Lower bounds from spin-reflection positivity for a C₁₂H₁₂ hydrocarbon with one square in the extended Hubbard model

The molecule is C₁₂H₁₂, with the SMILES C=CC(C=C)=CC=C1C=CC1=C. Its 12 carbons, numbered in that order, have one π orbital each, and the 12 bonds are 1–2–3–4–5, 6–7–…–12, 3–6 and 8–11. The Hamiltonian is H = −t Σ hᵢⱼ + U Σ nᵢ↑nᵢ↓ + V Σ (nᵢ − 1)(nⱼ − 1), where hᵢⱼ = Σσ (c†ᵢσ cⱼσ + h.c.) hops along a bond. Here t = 1, U = 3 and V = 1 on the bonds, so energies are in units of t.

E(M) is the lowest energy of this finite lattice model with 12 π electrons and Sᶻ = M, that is, with total spin at least M. We certify these energies and the spin gap.

Bounds are rounded outwards (lower ones down, upper ones up), unless marked ≈. Differences and percentages come from the printed numbers, and errors marked < are rounded up.

Atoms 1, 3, 5, 7, 9 and 11 form one sublattice, against six in the other, and we start from half the difference, M = 0. Exchange particles and holes for the down spins, with a sign on one sublattice. A state becomes a 924×924 matrix W, indexed by the occupations a of six up electrons and b of six down holes. H acts as L(W) = TW + WT + D∘W, where T is the spinless hopping, ∘ multiplies entries, and D(a, b) = ½Σᵢⱼ Vᵢⱼ(aᵢ − bᵢ)(aⱼ − bⱼ) with Vᵢᵢ = 3. Moving one electron from atom 1 to 2 costs D = 3 − 1 = 2. The matrix V has no eigenvalue below 0.70, so the cross term −a·Vb is minus a Gram matrix.

Replacing a Hermitian W by |W| can't raise that term and changes no other, so some lowest state has W₀ ⪰ 0 (Lieb). If W ≻ 0 and L(W) ⪰ eW, then E(0) tr(W₀W) = tr(W₀L(W)) ≥ e tr(W₀W). This matrix form of Barta's bound needs only 924×924 factorizations for 853,776 amplitudes. The Hückel levels are ±2.299, ±1.974, ±1.143, ±1, ±0.652 and ±0.296. W = 1 has L(W) = 2T, so the lowest six give e ≈ 2×(−7.364) = −14.728. The best determinant found gives −8.55146 and a converged Lanczos vector −9.57293. Errors below are measured from the latter, as shares of the correlation energy between the two, 1.02147.

The matrix exp(−βT) is a projected spin-density-wave state, and multiplying its entries by exp(−gD), a Jastrow factor, keeps it positive. With tr W² = 1 and δ = 10⁻⁷ added to the diagonal, the largest e and the Rayleigh quotient bracket E(0) (a dash is below −100):

β | g = 0 | g = 0.05 | g = 0.1 | g = 0.2 | g = 0.3
0.3 | [−11.7, −5.9] | [−11.9, −5.6] | [−12.1, −5.2] | [−12.5, −4.4] | [−12.8, −3.8]
0.5 | [−11.2, −7.7] | [−11.0, −7.5] | [−11.1, −7.1] | [−11.6, −6.4] | [−12.0, −5.6]
0.7 | [−21, −8.4] | [−11.4, −8.4] | [−10.51, −8.2] | [−11.0, −7.6] | [−11.5, −6.9]
1.5 | [–, −8.68] | [−45, −9.05] | [−22, −9.26] | [−10.46, −9.28] | [−11.1, −8.90]
3 | [–, −8.3] | [−64, −8.86] | [−34, −9.20] | [−16.5, −9.47] | [−13.4, −9.30]
10 | [–, −8.2] | [−97, −8.73] | [−82, −9.08] | [−99, −9.39] | [–, −9.28]

The best lower bound here, at β = 1.5 and g = 0.2, errs by 87%, and the best upper bound, at β = 3 and g = 0.2, by 10%. The latter state's own lower bound is worse than that of W = 1. Lanczos vectors grown from W = 1 needn't be positive, so δ is tuned for their lower bounds.

steps | least eigenvalue of W | δ | E(0) ≥ | error | E(0) ≤ | error
4 | −0.03 | 0.1 | −12.08 | 245% | −7.595 | 194%
8 | −0.01 | 0.1 | −10.53 | 94% | −9.255 | 31%
12 | −0.01 | 0.1 | −11.97 | 235% | −9.544 | 2.8%
16 | −8×10⁻⁴ | 0.01 | −11.25 | 164% | −9.5709 | 0.20%
24 | −5×10⁻⁵ | 0.001 | −10.72 | 112% | −9.57292 | 0.00098%
32 | −10⁻⁶ | 10⁻⁵ | −9.639 | 6.5% | −9.57293 | <0.0010%

After 81 Lanczos steps, W's eigenvalues begin 0.852, 0.260, 0.210, 0.184 and 0.180, and 28 of the 924 are below 10⁻⁷. With δ = 10⁻⁹ it proves −9.57295 ≤ E(0) ≤ −9.57293, in 11 s. Other sectors go the same way.

M | size of W | free electrons | E(M) ≥ | E(M) ≤ | E(M) − E(M − 1)
0 | 924 | −14.728 | −9.5730 | −9.5729 | –
1 | 792 | −14.136 | −9.1549 | −9.1548 | [0.4180, 0.4182]
2 | 495 | −12.832 | −8.2819 | −8.2818 | [0.8729, 0.8731]
3 | 220 | −10.832 | −6.9805 | −6.9804 | [1.3013, 1.3015]
4 | 66 | −8.546 | −5.5021 | −5.5020 | [1.4783, 1.4785]
5 | 12 | −4.598 | −2.9573 | −2.9572 | [2.5447, 2.5449]
6 | 1 | 0.000 | 0.0000 | 0.0000 | [2.9572, 2.9573]

So the ground state is a singlet, and the lowest state of higher spin is 0.4180 to 0.4182 above it, against 0.592 for free electrons.